Beyond T2 with three-electron density matrices: HCS⁺ with C–H at 1.9 Å, (8e, 8o)

The model geometry is linear, with these bond lengths in Å: C–S 1.48; C–H 1.10. From there C–H is set to 1.9 Å, the pieces moving rigidly. H is the Coulomb Hamiltonian of 8 electrons in the 8 natural orbitals of a ¹A₁ CASSCF/cc-pVDZ solution, with 7 inner orbitals (5 a₁, 1 b₁, 1 b₂) kept full. This finite model is defined by its integrals in double precision, and its lower bounds say nothing about the continuum.

Orbitals (C2v labels; main atomic weights):
1 (a₁): σ(C–S); S 3p 52%, C 2s 32%
2 (b₁), 3 (b₂): π(C–S); S 3p 61%, C 2p 38%
4 (a₁): σ(C–H); C 2p 39%, H 1s 32%
5 (a₁): σ*(C–H); H 1s 64%, C 2s 16%
6 (b₁), 7 (b₂): π*(C–S); C 2p 59%, S 3p 39%
8 (a₁): σ*(C–S); S 3p 39%, C 2p 24%, C 2s 18%

The determinant Φ with occupations |22220000⟩ lies at −435.4827 hartree. E is H's lowest singlet eigenvalue, in millihartree (mEh) from there, and −E will be called the correlation energy. How much of the gap that the two-electron conditions leave do the four three-electron conditions close, and which of them matter?

Energy bounds are rounded outwards (lower ones down, upper ones up). The gaps and percentages that follow come from the printed numbers, except the last sentence's shares, which are rounded to add up to 100%.

⟨H⟩ is linear in the one- and two-electron density matrices (the moments), so its minimum under conditions that every state obeys is a lower bound, here certified in interval arithmetic. The minimizing moments are called the optimum. With annihilators a, occupations n = a†a and their total N, ⟨B†B⟩ ≥ 0 for any linear combination B of monomials aa (D), a†a† (Q) or a†a (G). For aaa (T1) or a†aa (T2), the three-electron terms cancel in ⟨B†B + BB†⟩ ≥ 0. The moments are spin-invariant, and obey the sum rules ⟨X(N − 8)⟩ = ⟨XS_z⟩ = 0 for X = 1 or a†a.

Full CI (492 ¹A₁ functions) gives a state Ψ with the leading weights |22220000⟩ 0.856, |22202000⟩ 0.049, |21120110⟩ 0.019, |20220200⟩ 0.016, |22020020⟩ 0.016, |21211100⟩ 0.0060. Ψ proves E ≤ −164.1405 and is numerically exact, so a lower bound's gap to that is its own slack. With two-electron moments alone:
conditions | E ≥ | gap | gap over −E | seconds
DQG | −186.3 | 22.1595 | 14% | 0.2
DQG+T1 | −172.43 | 8.2895 | 5.1% | 0.3
DQG+T1+T2 | −165.596 | 1.4555 | 0.89% | 2.0

T1 and T2 each ask only that a sum of two squares be positive. With three-electron moments as further unknowns, each square can be held positive alone: ⟨B†B⟩ ≥ 0 for B of type aaa (D3) and a†a†a† (Q3), which add up to T1, and a†aa (E3) and a†a†a (F3), which add up to T2. The sum rules, now also with X = a†a†aa, tie the 56 electron triples to the 28 pairs. The unknowns grow from 352 to 4,488, and the new conditions are matrices of these sizes, by spatial symmetry.
operators | a₁ | a₂ | b₁ | b₂
D3, Q3, spin 1/2 | 52 | 32 | 42 | 42
D3, Q3, spin 3/2 | 12 | 16 | 14 | 14
E3, F3, spin 1/2 | 160 | 96 | 128 | 128
E3, F3, spin 3/2 | 64 | 48 | 56 | 56

Each line below adds some of them to DQG+T1+T2. An eigenvalue is the least value of a condition's mean square over B with coefficients of norm 1, and the last column has those below −10⁻⁵ of the conditions left out, at the optimum found. That optimum is uncertified. Its three-electron moments do not enter ⟨H⟩ and need not be unique, so one violated inequality can sometimes be mended at no cost, even where the whole condition cannot.
added | E ≥ | gap over −E | share of the DQG+T1+T2 gap closed | seconds | eigenvalues
D3 and Q3 | −165.593 | 0.88% | 0.2% | 54 | E3 −0.0098, F3 −0.0098
E3 | −164.603 | 0.28% | 68% | 58 | D3 −0.00004, Q3 −0.00096, F3 −0.0016
F3 | −164.649 | 0.31% | 65% | 55 | D3 −0.00073, Q3 −0.00007, E3 −0.0013
E3 and F3 | −164.3236 | 0.11% | 87% | 67 | D3 −0.00005, Q3 −0.00005
all four | −164.3187 | 0.11% | 88% | 67 | –

With D3 and Q3, the optimum violates F3, for example on orbitals 2 [π(C–S)], 4 [σ(C–H)] and 5 [σ*(C–H)]. Take B₁ = a†₂↑a†₅↓a₄↓ and B₂ = a†₂↑a†₄↑a₅↑.
rounded mean of | Ψ | optimum
B₁†B₁ = (1−n₂↑)n₄↓(1−n₅↓) = n₄↓ − n₂↑n₄↓ − n₄↓n₅↓ + n₂↑n₄↓n₅↓ | 0.0315 | 0.0332
B₂†B₂ = (1−n₂↑)(1−n₄↑)n₅↑ | 0.0025 | 0.0016
B₁†B₂ = (1−n₂↑)a†₄↑a†₄↓a₅↓a₅↑ | −0.0081 | −0.0084
In the last column the cross term's size exceeds the Cauchy–Schwarz limit √(0.0332×0.0016) = 0.0073. For B = B₁ + 4B₂, ⟨B†B⟩ = 0.0332 + 16×0.0016 − 8×0.0084 = −0.0084, against 0.0067 in Ψ. T2 lets this pass, because the optimum's ⟨BB†⟩ is about 13, which makes up for it. Imposing this 2×2 block alone gains next to nothing.

The optima can be compared with Ψ. In this selection, n with no arrow counts both spins, and S is an orbital's spin.
rounded mean of | Ψ | all four | DQG+T1+T2 | DQG
n₁ | 1.973 | 1.973 | 1.972 | 1.963
n₂, n₃ | 1.924 | 1.923 | 1.920 | 1.907
n₄ | 1.873 | 1.873 | 1.871 | 1.866
n₅ | 0.125 | 0.126 | 0.128 | 0.135
n₆, n₇ | 0.079 | 0.080 | 0.082 | 0.095
n₈ | 0.023 | 0.023 | 0.023 | 0.031
a†₅↑a†₅↓a₄↓a₄↑ | −0.222 | −0.222 | −0.222 | −0.230
a†₆↑a†₆↓a₂↓a₂↑ | −0.133 | −0.133 | −0.135 | −0.142
a†₈↑a†₈↓a₁↓a₁↑ | −0.048 | −0.048 | −0.049 | −0.068
S₂·S₆ | −0.017 | −0.017 | −0.016 | −0.015
S₂·S₃ | −0.009 | −0.009 | −0.010 | −0.019

So −164.3187 ≤ E ≤ −164.1405. The three-electron conditions divide the gap by about 1.4555/0.1782 = 8.2, for 34 times the run time. What is left is the sum of the certificate's squares in Ψ. In the one found, before rounding, F3 holds 49%, E3 holds 47%, Q3 holds 3% and the others 1%.